Which operators carry a lower bound: one N=N bond and two lone pairs of azomethane

Azomethane (C₂H₆N₂, SMILES C/N=N/C, with its heavy atoms numbered from the left). Bond lengths in Å: N2–N3 1.25. We keep 8 electrons in 6 localized RHF/6-31G orbitals, and freeze the other 24. Filled in the mean field: 1 = σ(N2–N3), 2 = sp(N2), 3 = sp(N3), 4 = π(N2–N3). Empty: 5 = π*(N2–N3), 6 = σ*(N2–N3).

Let a_p and b_p remove an up and a down electron from orbital p, and E_pq = a_p†a_q + b_p†b_q. Then H = Σ h_pq E_pq + ½ Σ (pq|rs) (E_pq E_rs − δ_qr E_ps) is defined by these rounded integrals, with h_pq = h_qp and (pq|rs) = (qp|rs) = (rs|pq). Any others are set to zero. That can drop small repulsion integrals, apart from their mean field, which we add to h. With that and the rounding, this H is only a model of the active space. Energies are in millihartree.
h11 = −5115, h22 = −3841, h33 = −3841, h44 = −3903, h55 = −3741, h66 = −3725, h12 = −121, h13 = −121, h23 = 128, h26 = −175, h36 = 175
(11|11) = 855, (11|22) = 519, (11|33) = 519, (11|44) = 581, (11|55) = 593, (11|66) = 772, (22|22) = 784, (22|33) = 285, (22|44) = 465, (22|55) = 500, (22|66) = 538, (33|33) = 784, (33|44) = 465, (33|55) = 500, (33|66) = 538, (44|44) = 515, (44|55) = 534, (44|66) = 566, (55|55) = 577, (55|66) = 602, (66|66) = 758
(12|12) = 24, (13|13) = 24, (14|14) = 61, (15|15) = 27, (16|16) = 189, (24|24) = 36, (25|25) = 46, (26|26) = 39, (34|34) = 36, (35|35) = 46, (36|36) = 39, (45|45) = 176, (46|46) = 28, (56|56) = 41
(11|23) = −21, (11|26) = 50, (11|36) = −50, (22|12) = 27, (22|13) = −18, (22|16) = 132, (22|26) = −18, (22|36) = −39, (22|45) = 160, (33|12) = −18, (33|13) = 27, (33|16) = −132, (33|26) = 39, (33|36) = 18, (33|45) = −160, (44|23) = −11, (44|26) = 24, (44|36) = −24, (55|26) = 20, (55|36) = −20, (66|23) = −15, (66|26) = 35, (66|36) = −35
(12|13) = −10, (12|16) = 21, (12|26) = 22, (12|45) = 16, (13|16) = −21, (13|36) = −22, (13|45) = −16, (14|24) = 18, (14|25) = 24, (14|34) = 18, (14|35) = −24, (14|56) = 45, (15|24) = 13, (15|25) = 11, (15|34) = −13, (15|35) = 11, (15|46) = 27, (16|26) = −18, (16|36) = −18, (16|45) = 141, (24|25) = 40, (24|46) = 11, (24|56) = 11, (25|56) = 17, (26|45) = −22, (34|35) = −40, (34|46) = −11, (34|56) = 11, (35|56) = −17, (36|45) = −22

E₀ is the lowest energy of this finite-basis H for 8 electrons with total spin 0. ⟨H⟩ is linear in the moments γ_pq = ⟨E_pq⟩ and Γ(pq|rs) = ⟨E_pq E_rs⟩ − δ_qr γ_ps, the spin-free one- and two-electron reduced density matrices (RDMs). As H is real, we can take the state to be real, with γ_pq = γ_qp and Γ(pq|rs) = Γ(rs|pq) = Γ(qp|sr). Minimizing ⟨H⟩ over all values of the moments that meet a chosen set of necessary conditions is a semidefinite program, and gives a lower bound (the variational 2-RDM method, or bootstrap).

Our operators are the excitations E_pq, the triplet excitations M_pq = √6 b_p†a_q, the singlet pairs S_pq = b_q a_p + b_p a_q, the triplet pairs T_pq = √6 a_q a_p, the hole pairs S† and T†, and c_p = √2 a_p and c†. The square roots only clear fractions. Averaging a state over all directions of its spin leaves γ and Γ unchanged, so we always do so, for trial states too. Then γ and Γ determine the averages of our operators' products. Normal ordering gives
⟨E_pq†E_rs⟩ = δ_pr γ_qs + Γ(qp|rs)
⟨M_pq†M_rs⟩ = 3δ_pr γ_qs − Γ(qp|rs) − 2Γ(qs|rp)
⟨S_pq†S_rs⟩ = Γ(pr|qs) + Γ(ps|qr)
⟨T_pq†T_rs⟩ = Γ(pr|qs) − Γ(ps|qr)
For holes, add 2δ_pq w_rs + 2δ_rs w_pq − δ_ps w_rq − δ_rq w_ps to each Γ(pq|rs), where w = δ − γ.

The N-representability conditions that we impose are:
- Sum rules, two for the number of electrons and one for the total spin: R = Σ γ_pp − 8, R_pq = Σ_r Γ(pq|rr) − 7γ_pq and V_pq = Σ_r Γ(pr|rq) + 2γ_pq are zero.
- Box bounds: 0 ≤ γ_pp ≤ 2, 0 ≤ Γ(pp|qq) ≤ 4, and any other γ is within ±1 and Γ within ±2.
- ⟨A†A⟩ ≥ 0 for each single operator A above.
- The square O†O has ⟨O†O⟩ ≥ 0 for every real combination O of the operators in a chosen basis, so that their moment matrix ⟨A†B⟩ is positive semidefinite. It has a block for each type of operator, and the constant 1 counts as type E. Complete blocks give the P (S, T), Q (S†, T†) and G (E, M) conditions.

This H is small enough to diagonalize, so we do that first. To make a trial state, we take the main kets of the exact lowest state, and optimize and round their amplitudes. This trial state, which we don't normalize, gives an upper bound. In its kets, pq creates the singlet pair a_p†b_q† + a_q†b_p†, and pp creates a_p†b_p†.
ψ = 200|11 22 33 44⟩ − 38|11 22 33 55⟩ − 12|22 33 44 66⟩ − 7|11 22 44 55⟩ − 7|11 33 44 55⟩ − 7|16 22 33 45⟩ + 5|14 22 33 56⟩ + 4|22 33 55 66⟩ − 3|11 22 33 66⟩ + 3|11 22 36 45⟩ − 3|11 22 44 66⟩ + 3|11 26 33 45⟩ − 3|11 33 44 66⟩ − 2|12 33 44 66⟩ − 2|13 22 44 66⟩
Its energy is U ≈ −19566.750, and its correlation energy, counted from its first ket, is 79. The orbitals hold 1.98, 2.00, 2.00, 1.92, 0.09 and 0.02 electrons, each rounded separately. By the gap we mean U minus the lower bound, and by a gain or loss a rise or fall of the lower bound. We also use E₀ to judge our progress and decide when to stop.

We start with all 157 operators in the basis. The bound is then −19570.90, and the gap is 4.15. Adding the T1 and T2 conditions as well, ⟨O†O + OO†⟩ ≥ 0 for every cubic O, would leave 1.269. The question is which of our operators the bound needs, if we let the gap grow to a limit of about 36. Choices are made before rounding, and ties or very near ties are broken arbitrarily. Gains, losses and computed bounds follow from the rounded gaps, so a very small gain or loss shows as zero. Moments, matrix entries, weights and other diagnostics are each rounded from unrounded values, so they can disagree in the last digits, or show as zero when small. Numbers are computed in floating point unless they are called proved. Proved bounds are rounded outwards, and the windows between them come from the printed numbers, as do percentages. By the minimizer we mean the optimal moments, taken near their analytic centre if they aren't unique.

Leaving aside the smallest blocks:
block | operators | gap without it | gap with no other block
E | 37 | 158.9 | 72.0
M | 36 | 7.01 | 1056
S | 21 | 5.68 | 5424
S† | 21 | 14.88 | 4333
T | 15 | 4.15 | 10650
T† | 15 | 5.41 | 10309

The dual solution is a certificate: it writes ⟨H⟩ as the bound plus nonnegative terms, such as weighted squares. A term's slack is its value in ψ, so the slacks add up to the gap and show where the bound, or ψ, falls short. In a tight certificate, an operator's square can therefore have a large weight only if the operator nearly annihilates ψ. A certificate's split into squares isn't unique, so squares that we quote in different places can come from different splits.

These are some of the certificate's main squares:
weight | operator | slack
613 | E16 − 0.33 E33 + 0.27 E45 + 1.33 + … | 0.86
190 | E45 − 0.28 E33 + 0.2 E54 + 1.11 + … | 0.70
163 | E56 + 0.51 E41 − 0.23 E14 − 0.15 E65 + … | 0.24
89 | M66 + 0.92 M11 + 0.84 M44 + 0.84 M55 + … | 0.14
62 | M16 + 0.71 M33 + 0.54 M45 + 0.18 M13 + … | 0.13
Since E16 puts an electron into the nearly full σ(N2–N3), it nearly annihilates ψ, and its square averages to only 0.025 there.
To see why E45 and E54 go together, note that E45|11 22 33 55⟩ = E54|11 22 33 44⟩. These kets have amplitudes −38 and 200 in ψ, so they cancel in E45 + 0.19 E54. Its square averages to 0.021 in ψ, against 0.090 for E45 alone.
Since E56 takes an electron from the nearly empty σ*(N2–N3), it nearly annihilates ψ, and its square averages to only 0.023 there.

Losses from leaving out sum rules instead: the R_pp → 0.00; the other R_pq → 0.00; the spin rules → 0.84; all but R → 1.49.

We first remove the whole of blocks T, c and c†, which leaves a gap of 4.15. We then try removing each operator in turn, and drop E22, E23, E32, E51, E64, M14, M15, M22, M24, M25, M34, M35, M41, M42, M43, M52, M56, M64, M65, S14, S15, S16, S23, S24, S25, S26, S34, S35, S36, S45, S46, S56, T12†, T13†, T26†, T46† and T56†, which add little. That leaves a gap of 4.33. From here we remove one operator at a time. Removing an operator is like adding an infinite ε to its diagonal entry in the moment matrix. As ε grows, the bound falls at the rate Z, the operator's diagonal entry in the certificate's Gram matrix. But Z shrinks as other operators take over, at first over the range r = −Z/(dZ/dε). So Zr is a rough guide to the loss. It is usually too low, and far too low if the others can't take over fully. One extra solve gives Z and r for every operator, from the interior-point solver's Hessian on the central path at a barrier weight of gap/200. The first time, we try every removal by solving again. After that we try the four with the least Zr, five at random, and those that lost least when last tried. We take the one that loses least, and the tables show it with a random sample of the others that we tried.

Next we remove these, with the gap after each: M46 → 4.33; M51 → 4.33; M53 → 4.33; E31 → 4.35; M32 → 4.39; S12 → 4.43; M31 → 4.48; M21 → 4.50; S13 → 4.53; M23 → 4.58; M33 → 4.61; E34 → 4.68; E12 → 4.74; E21 → 4.80.

With 79 operators left, the gap is 4.80. We try 18 removals, and show 9.
operator | Z | r | Zr | loss
E13 | 6.8 | 0.012 | 0.082 | 0.11
E15 | 78 | 0.015 | 1.2 | 1.77
E63 | 0.65 | 1.8 | 1.2 | 1.92
M62 | 0.029 | 3.7 | 0.11 | 0.16
S66 | 58 | 0.034 | 2.0 | 3.35
T23† | 17 | 0.0032 | 0.054 | 0.08
T25† | 53 | 0.012 | 0.64 | 0.46
T34† | 26 | 0.0051 | 0.13 | 0.25
T36† | 8.3 | 0.029 | 0.24 | 0.38
We remove T23†, which puts a triplet pair into sp(N2) and sp(N3).
The new minimizer has γ55 = 0.095 (0.086 in ψ) and Γ(25|34) = −0.008 (0.000 in ψ; coefficient 0 in ⟨H⟩). For A = T23† and B = T45†,
⟨A†A⟩ = 6 − 3γ22 − 3γ33 + Γ(22|33) − Γ(23|32) = 0
⟨A†B⟩ = Γ(24|35) − Γ(25|34) = 0.015, ⟨B†B⟩ = 6 − 3γ44 − 3γ55 + Γ(44|55) − Γ(45|54) = 0.000
So O = A − B has ⟨O†O⟩ = −0.030, against 0.0048 in ψ.

With 78 operators left, the gap is 4.88. We try 12 removals, and show 7.
operator | Z | r | Zr | loss
E13 | 6.8 | 0.012 | 0.082 | 0.11
E14 | 61 | 0.010 | 0.61 | 0.90
E43 | 1.0 | 0.077 | 0.077 | 0.12
M26 | 7.1 | 0.0091 | 0.065 | 0.19
M55 | 19 | 0.014 | 0.27 | 0.42
S44† | 20 | 0.035 | 0.70 | 98.3
T25† | 52 | 0.011 | 0.57 | 0.40
We remove E13, which moves an electron from sp(N3) to σ(N2–N3).
The new minimizer has Γ(26|62) = −0.0223 (−0.0193 in ψ; coefficient 39 in ⟨H⟩, counting every term with this moment) and Γ(13|26) = 0.10 (0.00 in ψ; coefficient 0 in ⟨H⟩). For A = E26, B = E13, C = E62 and D = E54,
⟨A†A⟩ = γ66 + Γ(26|62) = 0.00370
⟨A†B⟩ = Γ(13|62) = 0.00155, ⟨B†B⟩ = γ33 + Γ(13|31) = 0.0196
⟨A†C⟩ = Γ(26|26) = −0.0528, ⟨B†C⟩ = Γ(13|26) = 0.096, ⟨C†C⟩ = γ22 + Γ(26|62) = 1.97
⟨A†D⟩ = Γ(26|45) = 0.0606, ⟨B†D⟩ = Γ(13|45) = −0.001, ⟨C†D⟩ = Γ(26|54) = −0.02, ⟨D†D⟩ = γ44 + Γ(45|54) = 1.91
So O = A − 0.3B + 0.04C − 0.03D has ⟨O†O⟩ = −0.00073, against 0.0032 in ψ.

Next we remove these, with the gap after each: E43 → 5.10; M36 → 5.20; E24 → 5.30; E53 → 5.46.

With 73 operators left, the gap is 5.46. We try 14 removals, and show 9.
operator | Z | r | Zr | loss
E52 | 0.054 | 1.0 | 0.054 | 0.22
M26 | 7.6 | 0.015 | 0.11 | 0.54
M62 | 0.030 | 3.9 | 0.12 | 0.19
M63 | 0.021 | 4.5 | 0.095 | 0.12
M66 | 46 | 0.017 | 0.78 | 0.59
S24† | 92 | 0.034 | 3.1 | 4.35
S56† | 0.65 | 0.85 | 0.55 | 0.96
T15† | 8.4 | 0.043 | 0.36 | 0.89
T45† | 58 | 0.0088 | 0.51 | 1.78
We remove M63, which moves an electron from sp(N3) to σ*(N2–N3) and flips its spin.

With 72 operators left, the gap is 5.58. We try 13 removals, and show 7.
operator | Z | r | Zr | loss
E52 | 0.053 | 1.0 | 0.053 | 0.21
E56 | 137 | 0.047 | 6.4 | 7.35
M26 | 8.0 | 0.016 | 0.13 | 0.57
M62 | 0.032 | 3.9 | 0.12 | 0.19
S44† | 20 | 0.032 | 0.64 | 238.8
T14† | 3.7 | 0.032 | 0.12 | 1.65
T34† | 32 | 0.0093 | 0.30 | 0.77
We remove M62, which moves an electron from sp(N2) to σ*(N2–N3) and flips its spin.

With 71 operators left, the gap is 5.77. We try 18 removals, and show 6.
operator | Z | r | Zr | loss
E52 | 0.055 | 1.0 | 0.055 | 0.15
E65 | 13 | 0.053 | 0.69 | 1.70
S22 | 0.14 | 2.5 | 0.35 | 0.56
S33 | 0.13 | 2.5 | 0.33 | 0.50
S14† | 89 | 0.025 | 2.2 | 13.29
T36† | 8.2 | 0.052 | 0.43 | 0.65
We remove E52, which moves an electron from sp(N2) to π*(N2–N3).
The new minimizer has Γ(15|51) = −0.094 (−0.085 in ψ; coefficient 27 in ⟨H⟩) and Γ(46|64) = −0.026 (−0.019 in ψ; coefficient 28 in ⟨H⟩). For A = E15, B = E46, C = E25 and D = E52,
⟨A†A⟩ = γ55 + Γ(15|51) = 0.0003
⟨A†B⟩ = Γ(15|64) = −0.0002, ⟨B†B⟩ = γ66 + Γ(46|64) = 0.0001
⟨A†C⟩ = Γ(15|52) = −0.0004, ⟨B†C⟩ = Γ(25|64) = 0.0004, ⟨C†C⟩ = γ55 + Γ(25|52) = 0.006
⟨A†D⟩ = Γ(15|25) = −0.038, ⟨B†D⟩ = Γ(25|46) = −0.031, ⟨C†D⟩ = Γ(25|25) = −0.070, ⟨D†D⟩ = γ22 + Γ(25|52) = 1.90
So O = A + 0.8B + 0.5C + 0.05D has ⟨O†O⟩ = −0.0036, against 0.0027 in ψ.

With 70 operators left, the gap is 5.92. We try 12 removals, and show 7.
operator | Z | r | Zr | loss
E42 | 1.8 | 0.089 | 0.16 | 0.22
M13 | 8.7 | 0.047 | 0.41 | 0.55
M26 | 7.8 | 0.023 | 0.18 | 0.62
S11 | 0.37 | 1.9 | 0.70 | 1.05
S15† | 49 | 0.017 | 0.83 | 0.77
S26† | 64 | 0.028 | 1.8 | 53.0
T24† | 28 | 0.0051 | 0.14 | 0.58
We remove E42, which moves an electron from sp(N2) to π(N2–N3).
The new minimizer has Γ(15|51) = −0.095 (−0.085 in ψ; coefficient 27 in ⟨H⟩) and Γ(15|24) = 0.014 (0.000 in ψ; coefficient 26 in ⟨H⟩). For A = E56, B = E15, C = E41 and D = E42,
⟨A†A⟩ = γ66 + Γ(56|65) = 0.0260
⟨A†B⟩ = Γ(15|65) = 0.0003, ⟨B†B⟩ = γ55 + Γ(15|51) = 0.0010
⟨A†C⟩ = Γ(14|56) = −0.0474, ⟨B†C⟩ = Γ(14|15) = 0.0002, ⟨C†C⟩ = γ11 + Γ(14|41) = 0.088
⟨A†D⟩ = Γ(24|56) = 0.0169, ⟨B†D⟩ = Γ(15|24) = 0.014, ⟨C†D⟩ = γ12 + Γ(14|42) = −0.001, ⟨D†D⟩ = γ22 + Γ(24|42) = 0.086
So O = A + 0.9B + 0.5C − 0.3D has ⟨O†O⟩ = −0.0075, against 0.0071 in ψ.

With 69 operators left, the gap is 6.14. We try 13 removals, and show 8.
operator | Z | r | Zr | loss
M12 | 9.1 | 0.045 | 0.41 | 0.57
M13 | 8.6 | 0.047 | 0.40 | 0.59
M26 | 6.5 | 0.014 | 0.091 | 0.40
S33 | 0.13 | 2.5 | 0.33 | 0.49
S13† | 97 | 0.018 | 1.7 | 176.3
S36† | 33 | 0.017 | 0.56 | 50.8
T14† | 5.9 | 0.037 | 0.22 | 1.74
T16† | 113 | 0.019 | 2.1 | 1.85
We remove M26, which moves an electron from σ*(N2–N3) to sp(N2) and flips its spin.
The new minimizer has Γ(25|46) = 0.06 (−0.03 in ψ; coefficient 0 in ⟨H⟩). For A = M26, B = M45 and C = M54,
⟨A†A⟩ = 3γ66 − 2Γ(22|66) − Γ(26|62) = 0.003
⟨A†B⟩ = −2Γ(24|56) − Γ(26|54) = 0.009, ⟨B†B⟩ = 3γ55 − 2Γ(44|55) − Γ(45|54) = 0.23
⟨A†C⟩ = −2Γ(25|46) − Γ(26|45) = −0.17, ⟨B†C⟩ = −3Γ(45|45) = 1.10, ⟨C†C⟩ = 3γ44 − 2Γ(44|55) − Γ(45|54) = 5.68
So O = A − 0.8B + 0.2C has ⟨O†O⟩ = −0.057, against 0.020 in ψ.

With 68 operators left, the gap is 6.54. We try 11 removals, and show 8.
operator | Z | r | Zr | loss
E61 | 7.4 | 1.8 | 13 | 25.1
M12 | 9.4 | 0.042 | 0.39 | 0.51
M13 | 9.0 | 0.046 | 0.41 | 0.51
M54 | 1.2 | 1.9 | 2.3 | 2.38
S66 | 65 | 0.054 | 3.5 | 3.75
S35† | 77 | 0.032 | 2.5 | 50.8
T14† | 5.2 | 0.038 | 0.20 | 1.59
T34† | 33 | 0.010 | 0.33 | 0.75
We remove M13, which moves an electron from sp(N3) to σ(N2–N3) and flips its spin.

Next we remove these, with the gap after each: M12 → 7.07; M66 → 7.07; M11 → 7.08; M44 → 7.08; M55 → 7.09; T34† → 7.35; T24† → 7.56; T15† → 7.93.

With 59 operators left, the gap is 7.93. We try 11 removals, and show 5.
operator | Z | r | Zr | loss
S22 | 0.17 | 2.5 | 0.43 | 0.75
S11† | 111 | 0.044 | 4.9 | 543
T14† | 2.7 | 0.018 | 0.049 | 24.0
T25† | 17 | 0.0065 | 0.11 | 12.10
T36† | 11 | 0.039 | 0.43 | 0.47
We remove T36†, which puts a triplet pair into sp(N3) and σ*(N2–N3).
The new minimizer has γ13 = 0.015 (0.004 in ψ; coefficient −242 in ⟨H⟩) and γ66 = 0.027 (0.022 in ψ). For A = T16† and B = T36†,
⟨A†A⟩ = 6 − 3γ11 − 3γ66 + Γ(11|66) − Γ(16|61) = 0.000
⟨A†B⟩ = −3γ13 + Γ(13|66) − Γ(16|63) = −0.026, ⟨B†B⟩ = 6 − 3γ33 − 3γ66 + Γ(33|66) − Γ(36|63) = 0.033
So O = A + 0.6B has ⟨O†O⟩ = −0.019, against 0.0061 in ψ.

With 58 operators left, the gap is 8.40. We try 13 removals, and show 7.
operator | Z | r | Zr | loss
E61 | 8.1 | 1.8 | 15 | 29.4
S22 | 0.18 | 2.5 | 0.45 | 0.77
S44 | 0.37 | 3.8 | 1.4 | 3.23
S15† | 102 | 0.030 | 3.1 | 611
S34† | 112 | 0.094 | 11 | 361
S56† | 0.83 | 0.59 | 0.49 | 0.32
T14† | 2.1 | 0.023 | 0.048 | 24.0
We remove S56†, which puts a singlet pair into π*(N2–N3) and σ*(N2–N3).
The new minimizer has Γ(11|44) = 3.780 (3.812 in ψ). For A = S14† and B = S56†,
⟨A†A⟩ = 2 − γ11 − γ44 + Γ(11|44) + Γ(14|41) = 0
⟨A†B⟩ = Γ(15|46) + Γ(16|45) = −0.20, ⟨B†B⟩ = 2 − γ55 − γ66 + Γ(55|66) + Γ(56|65) = 1.87
So O = A + 0.1B has ⟨O†O⟩ = −0.021, against 0.0007 in ψ.

Next we remove S22, which leaves a gap of 9.49.

With 56 operators left, the gap is 9.49. We try 12 removals, and show 5.
operator | Z | r | Zr | loss
E25 | 33 | 0.023 | 0.76 | 150.7
E65 | 6.6 | 0.11 | 0.73 | 1.54
M54 | 1.5 | 4.3 | 6.5 | 30.8
S33 | 0.18 | 2.5 | 0.45 | 0.72
T16† | 98 | 0.013 | 1.3 | 2.02
We remove S33, which takes a singlet pair from sp(N3).
The new minimizer has Γ(36|36) = −0.083 (−0.03 in ψ; coefficient 39 in ⟨H⟩), Γ(16|16) = −0.135 (−0.121 in ψ; coefficient 189 in ⟨H⟩), Γ(11|11) = 1.96, Γ(13|13) = 0.01, Γ(14|14) = 0.01, Γ(33|33) = 1.98, Γ(34|34) = 0.02, Γ(44|44) = 1.91, Γ(46|46) = −0.038 and Γ(66|66) = 0.0114. For O = S66 + 0.07 S11 + 0.04 S33 + 0.02 S44,
⟨O†O⟩ = 2Γ(66|66) + 0.0098Γ(11|11) + 0.0032Γ(33|33) + 0.0008Γ(44|44) + 0.28Γ(16|16) + 0.16Γ(36|36) + 0.08Γ(46|46) + 0.0112Γ(13|13) + 0.0056Γ(14|14) + 0.0032Γ(34|34) = 0.0499 (diagonal) − 0.0539 (cross terms) = −0.0040, against 0.0059 in ψ.

With 55 operators left, the gap is 10.21. We try 11 removals, and show 7.
operator | Z | r | Zr | loss
E14 | 16 | 0.024 | 0.38 | 64.9
E65 | 5.9 | 0.10 | 0.59 | 1.30
S55 | 3.6 | 0.17 | 0.61 | 1.37
S23† | 123 | 0.069 | 8.5 | 446
S36† | 92 | 0.11 | 10 | 425
T14† | 9.2 | 0.0093 | 0.086 | 24.0
T35† | 16 | 0.0087 | 0.14 | 12.09
We remove E65, which moves an electron from π*(N2–N3) to σ*(N2–N3). That makes the constant matter more: its loss rises from 337 to 576.
The new minimizer has Γ(25|56) = −0.042 (0.00 in ψ; coefficient 34 in ⟨H⟩), Γ(35|56) = 0.042 (0.00 in ψ; coefficient −34 in ⟨H⟩), Γ(25|53) = 0.016 (0.000 in ψ; coefficient 0 in ⟨H⟩), γ55 = 0.116, Γ(25|52) = −0.096, Γ(35|53) = −0.096 and Γ(56|65) = 0.00. For O = E25 − E35 + 0.6 E65,
⟨O†O⟩ = [γ55 + Γ(25|52)] + [γ55 + Γ(35|53)] + 0.36[γ55 + Γ(56|65)] − 2Γ(25|53) + 1.2Γ(25|56) − 1.2Γ(35|56) = 0.020 + 0.020 + 0.042 − 0.032 − 0.050 − 0.050 = −0.050, against 0.036 in ψ.

Next we remove these, with the gap after each: T16† → 12.98; T45† → 12.98.

With 52 operators left, the gap is 12.98. We try 13 removals, and show 8.
operator | Z | r | Zr | loss
E14 | 6.2 | 0.055 | 0.34 | 64.1
E35 | 25 | 0.024 | 0.60 | 150.0
E45 | 213 | 0.40 | 85 | 224.2
E55 | 47 | 0.22 | 10 | 596
E62 | 1.0 | 2.4 | 2.4 | 4.38
E63 | 1.0 | 2.4 | 2.4 | 4.38
S11 | 0.41 | 2.1 | 0.86 | 2.15
S44 | 0.48 | 5.6 | 2.7 | 4.00
We remove S11, which takes a singlet pair from σ(N2–N3).
The new minimizer has Γ(46|46) = −0.12 (−0.03 in ψ; coefficient 28 in ⟨H⟩), Γ(16|16) = −0.159 (−0.12 in ψ; coefficient 189 in ⟨H⟩), Γ(11|11) = 1.97, Γ(14|14) = 0.03, Γ(44|44) = 1.91 and Γ(66|66) = 0.008. For O = S66 + 0.1 S11 + 0.06 S44,
⟨O†O⟩ = 2Γ(66|66) + 0.02Γ(11|11) + 0.0072Γ(44|44) + 0.4Γ(16|16) + 0.24Γ(46|46) + 0.024Γ(14|14) = 0.016 + 0.039 + 0.014 − 0.064 − 0.029 + 0.001 = −0.023, against 0.017 in ψ.

Next we remove S44, which leaves a gap of 18.09.

With 50 operators left, the gap is 18.09. We try 11 removals, and show 6.
operator | Z | r | Zr | loss
E14 | 10 | 0.020 | 0.20 | 63.8
E62 | 1.0 | 2.4 | 2.4 | 4.27
S14† | 112 | 0.027 | 3.0 | 809
S36† | 84 | 0.13 | 11 | 573
T14† | 5.5 | 0.021 | 0.12 | 24.0
T25† | 13 | 0.012 | 0.16 | 12.0
We remove E62, which moves an electron from sp(N2) to σ*(N2–N3).
The new minimizer has Γ(26|26) = −0.14 (−0.03 in ψ; coefficient 39 in ⟨H⟩) and Γ(16|26) = 0.12 (0.02 in ψ; coefficient −36 in ⟨H⟩). For A = E26, B = E54, C = E62 and D = E61,
⟨A†A⟩ = γ66 + Γ(26|62) = 0.0203
⟨A†B⟩ = Γ(26|45) = 0.139, ⟨B†B⟩ = γ44 + Γ(45|54) = 1.88
⟨A†C⟩ = Γ(26|26) = −0.139, ⟨B†C⟩ = Γ(26|54) = −0.04, ⟨C†C⟩ = γ22 + Γ(26|62) = 1.96
⟨A†D⟩ = Γ(16|26) = 0.119, ⟨B†D⟩ = Γ(16|54) = 0.06, ⟨C†D⟩ = γ12 + Γ(16|62) = 0.00, ⟨D†D⟩ = γ11 + Γ(16|61) = 1.98
So O = A − 0.07B + 0.07C − 0.06D has ⟨O†O⟩ = −0.0061, against 0.015 in ψ.

Next we remove E63, which leaves a gap of 27.44.

With 48 operators left, the gap is 27.44. We try 11 removals, and show 5.
operator | Z | r | Zr | loss
E11 | 158 | 0.024 | 3.8 | 80.6
E54 | 27 | 4.1 | 111 | 314
M45 | 14 | 0.23 | 3.2 | 5.7
T14† | 11 | 0.019 | 0.21 | 24.0
T25† | 11 | 0.022 | 0.24 | 12.0
We remove M45, which moves an electron from π*(N2–N3) to π(N2–N3) and flips its spin.

Every removal that we try now would take the gap past our limit, so we stop. A check of all the removals shows that the cheapest, of M61, would raise it to 40.0. We end with these 47 operators, for which the bound is −19599.9 and the gap is 33.1:
Block E: 1, E11, E14, E15, E16, E25, E26, E33, E35, E36, E41, E44, E45, E46, E54, E55, E56, E61, E66
Block M: M16, M54, M61
Block S: S55, S66
Block S†: all but S56†
Block T†: T14†, T25†, T35†

Losses don't add. Two operators that can stand in for each other lose more together than the sum, and two that need each other lose less. We try a random 40 of the 683 pairs that share an orbital or a block. These are the three that lose most relative to the sum, the two that lose least, and three more at random:
A | B | without A | without B | without both
E41 | S46† | 94.2 | 136.9 | 411
E45 | E55 | 441 | 598 | 1179
E45 | E56 | 441 | 11.7 | 609
E45 | S34† | 441 | 388 | 874
E61 | S66† | 44.4 | 203.9 | 380
S11† | S13† | 911 | 935 | 1374
S13† | S16† | 935 | 694 | 1201
S36† | T35† | 573 | 12.1 | 690

The sum-of-squares certificate for the conditions that we chose, rounded to rational numbers and verified in exact arithmetic, proves E₀ ≥ −19599.9. These are some of its main squares:
weight | operator | slack
450 | E16 − 0.39 E33 + 0.3 E45 + 1.56 + … | 3.4
209 | E45 − 0.59 E33 − 0.3 E11 + 2.36 + … | 2.2
169 | E56 + 0.35 E41 + 0.09 E25 − 0.09 E35 + … | 0.8
158 | E26 + 0.33 E11 + 0.31 E33 − 1.71 + … | 2.0
130 | M16 − 0.1 M54 − 0.08 M61 | 5.2
86 | E11 + 0.96 E66 − 0.13 E55 − 1.81 + … | 0.4
Note that M16|22 33 44 66⟩ = −M61|11 22 33 44⟩. These kets have amplitudes −12 and 200 in ψ, so they cancel in M16 − 0.06 M61. Its square averages to 0.0052 in ψ, against 0.027 for M16 alone.

With the trial state, we have proved −19599.9 ≤ E₀ ≤ −19566.7, a window of 33.2, or 42% of ψ's correlation energy. Our earlier diagonalization gave E₀ ≈ −19567.9, so the lower bound is off by 32.0 and the upper by 1.2.